Bosons with three-body repulsion on the Kekulé honeycomb lattice at filling 2

Each site of the infinite Kekulé honeycomb lattice (disjoint hexagons, joined by link bonds) holds any number of bosons, n = b†b. A site has 2 hexagon bonds and 1 link bond.
H = −Σ_hexagon K_ij − ¼ Σ_link K_ij + Σ u_i, with K_ij = b_i†b_j + h.c. and u = −(3/2)n(n − 1) + 4n(n − 1)(n − 2).
Bound e, the lowest energy per site at mean density ⟨n⟩ = 2.

Bounds and percentage ranges are rounded outwards (lower ends down, upper ends up). Gaps and other percentages come from the printed numbers.

Anderson's bound writes H as a sum of overlapping cluster Hamiltonians h, each at least its lowest level. Single bonds need no chemical potential here. Each h conserves N = Σ n, so small N can be diagonalized (levels at or near the minimum are rounded down, to certified floors). For the tail of large N, h is bounded by a sum of one-site floors, since ±K_ij ≤ n_i + n_j.
A hexagon bond has h = −K₁₂ + (4/9)(u₁ + u₂). On |2, 2⟩, |3, 1⟩, |4, 0⟩ (symmetrized) it is [−8/3, −2√3, 0; −2√3, 20/3, −2; 0, −2, 104/3]. For N = 0…4 the lowest levels are 0, −1, −2.775, −3.625, −3.8222. For whole n the floor is (16/9)n³ − 6n² + (29/9)n ≥ 8n − 61/3 on each end, so h ≥ 8N − 122/3, which is at least −0.6667 from N = 5 on.
A link bond has 1/4 times the h of a hexagon bond.
So e ≥ −3.8222 + 1/2 × (−0.9556) ≥ −4.300.

Trial states bound e from above. The best Gutzwiller product of one-site states that was found has probabilities P(0), P(1), … ≈ <0.001, 0.016, 0.967, 0.017, <0.001, … with |⟨b⟩| = 0.40. From its unrounded amplitudes, on-site energy −2.654 and hopping −0.356 give e ≤ −3.010. Products of clusters of 2 sites, holding 1/2 of the hexagon bonds, give −3.278. Those of 4 sites, holding 2/3 of the hexagon bonds and 1/6 of the link bonds, give −3.378. A pair gas starts from n = 2 everywhere, with energy −3. Exciting a bond to (|3, 1⟩ + |1, 3⟩)/√2 costs Δ = 21, with matrix element τ = 2√3 and ½√3 on hexagon and link bonds. Let ψ be the square root of a distribution that excites disjoint bonds with weight y² each, y = 0.15 and 0.037. As ψ ≥ 0 and no off-diagonal element of H is positive, other hops can be dropped, and a bond that is excited with probability w adds at most w(Δ − 2τ/y). The monomer–dimer recursion gives w ≥ 0.021035 and 0.0012545. With 1 and 1/2 bonds per site that adds at most −0.5460, so e ≤ −3.546.

In the table, a cluster's bonds first have equal weights within a class, each with its share of its ends. Then each u, n and bond gets its own weight. The chemical potential is optimized for every entry. Sectors up to the listed N are certified one by one, on symmetric states, which hold the lowest level by Perron–Frobenius. A star is all the bonds at one site. A double star is a bond and every bond that touches it. Gaps from the reweighted bounds to −3.546 are relative to T = 1.00, the size of the retained hopping energy in the pair gas.
clusters | sites | N ≤ | states in the largest sector | e ≥ (equal) | e ≥ (reweighted) | gap | seconds
bonds | 2, 2 | 24 | 13 | −4.300 | −4.300 | 75% | 0.2
stars | 4 | 18 | 715 | −3.830 | −3.735 | 19% | 2
double stars | 6, 6 | 26 | 85008 | −3.781 | −3.652 | 11% | 420
hexagons | 6, 6 | 17 | 4389 | −3.771 | −3.724 | 18% | 1

Once averaged over the lattice's symmetries, a state has the same ⟨n⟩, ⟨u⟩ and ⟨K⟩ throughout each class, and reweighting exploits that. The optimum of the equally weighted double stars has these uncertified averages (leaving out a cluster whose bonds' best weights are nearly 0, where any missing share lies):
part | averages | its best share of the class's u or K
α: 2 sites of degree 3 | ⟨n⟩ = 2.00, ⟨u⟩ = −2.13 | 0.90
β: 2 sites of degree 1 | ⟨n⟩ = 2.00, ⟨u⟩ = −2.42 | 0.08
γ: 2 sites of degree 1 | ⟨n⟩ = 2.00, ⟨u⟩ = −2.86 | 0.01
1 hexagon bond α–α | ⟨K⟩ = 1.19 | 0.49
2 hexagon bonds α–β | ⟨K⟩ = 1.51 | 0.50
2 link bonds α–γ | ⟨K⟩ = 0.72 | 0.99
After reweighting, ⟨u⟩ = −2.26 on sites, ⟨K⟩ = 1.30 on hexagon bonds and ⟨K⟩ = 0.68 on link bonds. Leaving the weights of n, of u or of the bonds unoptimized gives −3.716, −3.771 or −3.716. With all weights free, also making equivalent sites agree on every P(n) up to n = 5 gives −3.651. Thus −3.651 ≤ e ≤ −3.546, and the Gutzwiller bound is too high by 53% to 65% of T.

With the hopping scaled by s, using reweighted hexagons:
s | e ≥ | Gutzwiller e ≤ | its largest |⟨b⟩|
1/4 | −3.046 | −3.000 | 0
1/2 | −3.181 | −3.000 | 0
3/4 | −3.407 | −3.000 | 0
5/4 | −4.135 | −3.244 | 0.79
3/2 | −4.640 | −3.676 | 0.94
2 | −5.900 | −4.860 | 1.09
As e is concave in s, the true hopping energy at s = 1 is at least (−4.64 + 3.546)/0.5 = −2.188 and at most (−3.546 + 3.181)/0.5 = −0.73.